A lower bound on the ³P energy of Sn⁴⁴⁺ from three moments of the distance between electrons

In Sn⁴⁴⁺, N = 6 electrons move around a fixed nucleus of charge Z = 50. In atomic units their nonrelativistic Hamiltonian is H = Σ h_i + Σ 1/r_ij, with h = −½∇² − Z/r and the second sum over the 15 pairs. We bound E, the lowest energy with total spin S = 1, orbital angular momentum L = 1 and even parity, in the continuum and not just in a basis set. H conserves those and the z components of S and L, so we fix them all. States and levels of H always mean those of this sector. Working is shown rounded, but the final bounds have been verified in interval arithmetic from the exact integrals. Bounds on E are rounded outwards, and the windows between them come from the printed numbers. Some other working uses unrounded values, so its last digits may not match, and a number printed as zero may only be small.

Shells and pairs
The levels of h are −Z²/2n², which is −1250 for the K shell (1s) and −312.5 for the L shell (2s and 2p). Call everything orthogonal to them external, or X. There h ≥ −Z²/18 = −138.9. The lowest occupation of the shells is K²L⁴, with a one-electron energy of −(3/2)Z² = −3750. It has two ³P terms, from the configurations A = 1s² 2s² 2p² and B = 1s² 2p⁴.

The mean of any function of r₁₂ in a pair state is a combination of the direct and exchange radial integrals F^k and G^k of its k-th Legendre component. For Z = 1 these are:
integral | r₁₂ | 1/r₁₂ | 1/r₁₂²
F⁰(1s,1s) | 35/16 | 5/8 | 2/3
F⁰(1s,2s) | 1007/162 | 17/81 | 0.09007
G⁰(1s,2s) | −896/19683 | 16/729 | 512/10935
F⁰(1s,2p) | 2549/486 | 59/243 | 0.08833
G¹(1s,2p) | −896/2187 | 112/2187 | 256/3645
F⁰(2s,2s) | 2167/256 | 77/512 | 4/105
F⁰(2s,2p) | 2001/256 | 83/512 | 17/420
G¹(2s,2p) | −837/256 | 45/512 | 3/56
F⁰(2p,2p) | 1815/256 | 93/512 | 11/210
F²(2p,2p) | −165/256 | 45/512 | 2/21

They scale as 1/Z, Z and Z². Here are the pair states at Z = 50, with the mean number of pairs that the ³P terms have in each.
pair | number in A | number in B | integrals | ⟨r₁₂⟩ | ⟨1/r₁₂⟩ | ⟨1/r₁₂²⟩
1s² ¹S | 1 | 1 | F⁰ | 0.04375 | 31.25 | 1667
1s2s ¹S | 1 | 0 | F⁰ + G⁰ | 0.1234 | 11.59 | 342.2
1s2s ³S | 3 | 0 | F⁰ − G⁰ | 0.1252 | 9.396 | 108.1
1s2p ¹P° | 1 | 2 | F⁰ + (1/3)G¹ | 0.1022 | 12.99 | 279.4
1s2p ³P° | 3 | 6 | F⁰ − (1/3)G¹ | 0.1076 | 11.29 | 162.3
2s² ¹S | 1 | 0 | F⁰ | 0.1693 | 7.520 | 95.24
2s2p ¹P° | 1 | 0 | F⁰ + (1/3)G¹ | 0.1345 | 9.570 | 145.8
2s2p ³P° | 3 | 0 | F⁰ − (1/3)G¹ | 0.1781 | 6.641 | 56.55
2p² ¹S | 0 | 1/3 | F⁰ + (2/5)F² | 0.1366 | 10.84 | 226.2
2p² ³P | 1 | 4 | F⁰ − (1/5)F² | 0.1444 | 8.203 | 83.33
2p² ¹D | 0 | 5/3 | F⁰ + (1/25)F² | 0.1413 | 9.258 | 140.5
The pairs 2s² ¹S and 2p² ¹S have the same symmetry. The element between them, −G¹(2s,2p)/√3, is 0.03775 for r₁₂, −2.537 for 1/r₁₂ and −77.32 for 1/r₁₂². That is all that connects A and B, with a factor √3/3.

The upper bound
Summed over the pairs, the repulsion is 31.25 + 11.59 + 3·9.396 + 12.99 + 3·11.29 + 7.520 + 9.570 + 3·6.641 + 8.203 = 163.1 in A, likewise 176.8 in B, and −1.5 between them. The lower eigenvalue of that matrix is 162.9, so the hydrogenic state has the energy −3587.1. With Z − q in place of Z in its orbitals, it has −(3/2)(Z² − q²) + 3.259(Z − q). That is least at q = 1.09, and gives E ≤ −3588.8. Hydrogenic orbitals with the separate charges 49.7 for 1s, 48.4 for 2s and 47.5 for 2p, made orthogonal in order of n, give E ≤ −3589.7 from A alone.

A first lower bound
Bazley's inequality says that 1/r₁₂ ≥ Π(Π r₁₂ Π)⁻¹Π for any projector Π on pair states. For each pair we may choose Π according to where the other electrons are, since that commutes with everything that acts on the pair. Take Π to project on the KK, KL or LL pair states, whichever makes the number of K electrons 2. The resulting Hamiltonian conserves the occupation of the shells. With two K electrons, each pair within the K and L shells keeps a repulsion of 1/⟨r₁₂⟩. The exception is 2s² ¹S with 2p² ¹S, whose 2 × 2 matrix has to be inverted. That gives them 6.295 and 7.799, with −1.739 between them. All other pairs keep nothing.

In K²L⁴ the repulsion kept is 22.86 + 8.103 + 3·7.985 + 9.788 + 3·9.291 + 6.295 + 7.433 + 3·5.614 + 6.926 = 130.1 in A, likewise 140.3 in B, and −1.0 between them. The lower eigenvalue of that matrix is 130.0, which gives an energy of −3620.0. In K²L³X, the K and L electrons must have spin 1/2 or 3/2. Of such terms, 1s² 2s² 2p with 1s² 2p³ ²P° keeps the least repulsion, 22.86 + 8.103 + 3·7.985 + (1/2)·9.788 + (3/2)·9.291 + 6.295 + (1/2)·7.433 + (3/2)·5.614 = 92.2 in 1s² 2s² 2p, likewise 100.8 in 1s² 2p³, and −1.4 between them. The lower eigenvalue of that matrix is 92.0. In the same way, each other occupation that occurs in the sector has a floor under its energy.
occupation | one-electron energy ≥ | lowest term | repulsion kept | floor
K²L³X | −3576.4 | 1s² 2s² 2p with 1s² 2p³ ²P° | 92.0 | −3484.4
K²L²X² | −3402.8 | 1s² 2s² with 1s² 2p² ¹S | 60.8 | −3342.0
KL⁵ | −2812.5 | – | 0 | −2812.5
KL⁴X | −2638.9 | – | 0 | −2638.9
KL³X² | −2465.3 | – | 0 | −2465.3
L⁶ | −1875.0 | – | 0 | −1875.0
L⁵X | −1701.4 | – | 0 | −1701.4
L⁴X² | −1527.8 | – | 0 | −1527.8
Of the remaining occupations that symmetry doesn't rule out, K²LX³ has the lowest floor, −3190.3.
Every floor is higher, so E ≥ −3620.1.

Spending the spare energy
The other occupations have energy to spare, and we can trade it for more repulsion in the lowest one. Write V = 1/r₁₂, W = Π(Π r₁₂ Π)⁻¹Π and Q = 1 − Π. Bazley's inequality loses Δ = ΠVΠ − W. For any operator Y, expanding (1 − r₁₂Y)†V(1 − r₁₂Y) ≥ 0 gives V ≥ Y + Y† − Y†r₁₂Y. With Y = (1 − τ)W + τVΠ, that is V ≥ ΠVΠ − (1 − τ)²Δ + τ(QVΠ + ΠVQ). The last term takes the pair out of Π, and we remove it by completing a square with any κ > 0:
V ≥ ΠVΠ − (1 − τ)²Δ − τ²σ²/κ − κQ, where σ² = ΠV²Π − (ΠVΠ)².
The best τ is Δκ/(Δκ + σ²), which recovers τΔ. In return, a pair that is outside Π now attracts with strength κ. We use this only where the other electrons' shells are those of K²L⁴ less a pair in Π, with its own κ and τ for KK, KL and LL pairs, and keep Bazley's inequality elsewhere.

For example, 1s2p ³P° has Δ = 11.29 − 1/0.1076 = 2.00 and σ² = 162.3 − 11.29² = 34.9. For small κ a class of pairs recovers about κΔ²/σ². Summed over the pairs:
pairs | Δ | σ² | Δ²/σ² in A
KK | 8.39 | 690 | 0.10
KL | 16.9 in A, 18.4 in B | 483 in A, 431 in B | 0.59
LL | 7.72 in A, 9.75 in B, −0.461 between | 140 in A, 190 in B, −17.7 between | 0.43

Each other occupation pays for every pair whose removal leaves the same shells as removing a pair from K²L⁴. Its spare energy, the height of its floor above −3620.0, has to cover both that payment and the gain in the bound.
occupation | spare energy | payment
K²L³X | 135.6 | 2κ_KL + 3κ_LL
K²L²X² | 278.1 | κ_LL
KL⁵ | 807.5 | 5κ_KK + 10κ_KL
KL⁴X | 981.1 | κ_KK + 4κ_KL
KL³X² | 1155 | κ_KL
L⁶ | 1745 | 15κ_KK
L⁵X | 1919 | 5κ_KK
L⁴X² | 2092 | κ_KK

The occupation with the least to spare for each payment is K²L³X. A unit of its spare energy buys at first 0.59/2 = 0.30 from KL pairs or 0.43/3 = 0.14 from LL pairs. It pays nothing for KK pairs, so only the other occupations limit κ_KK. We optimize the prices in several forms, to two digits, and note which occupation has the least left over.
form | κ_KK | κ_KL | κ_LL | least left over | gain
all equal | 24 | 24 | 24 | K²L³X | 14.0
only KK pairs | 110 | 0 | 0 | L⁶ | 4.8
only KK and KL pairs | 54 | 52 | 0 | KL⁵ | 14.3
only KK and LL pairs | 110 | 0 | 41 | K²L³X | 10.1
all free | 90 | 34 | 16 | KL⁵ | 17.2

The proof
KK pairs: σ²/κ is 690/90 = 7.67, so take τ = 0.52 ≈ 8.39/(8.39 + 7.67). The loss is 0.48²·8.39 + 0.52²·7.67 = 4.01.
KL pairs: σ²/κ is 483/34 = 14.2, so take τ = 0.54 ≈ 16.9/(16.9 + 14.2). The loss is 0.46²·16.9 + 0.54²·14.2 = 7.72 in A, 7.58 in B.
LL pairs: σ²/κ is 140/16 = 8.74, so take τ = 0.47 ≈ 7.72/(7.72 + 8.74). The loss is 0.53²·7.72 + 0.47²·8.74 = 4.10 in A, 5.36 in B, −0.374 between.
So K²L⁴ keeps a repulsion of 147.3 in A, 159.9 in B and −1.1 between them, with the lower eigenvalue 147.2, for an energy of −3602.8. After paying, the lowest other floors are −2812.5 − 5·90 − 10·34 = −3602.5 for KL⁵, −3484.4 − 2·34 − 3·16 = −3600.4 for K²L³X and −3342.0 − 16 = −3358.0 for K²L²X².

Result
−3602.9 ≤ E ≤ −3589.7. The window of 13.2 is 8.1% of the hydrogenic state's repulsion, where Bazley's inequality alone left 30.4.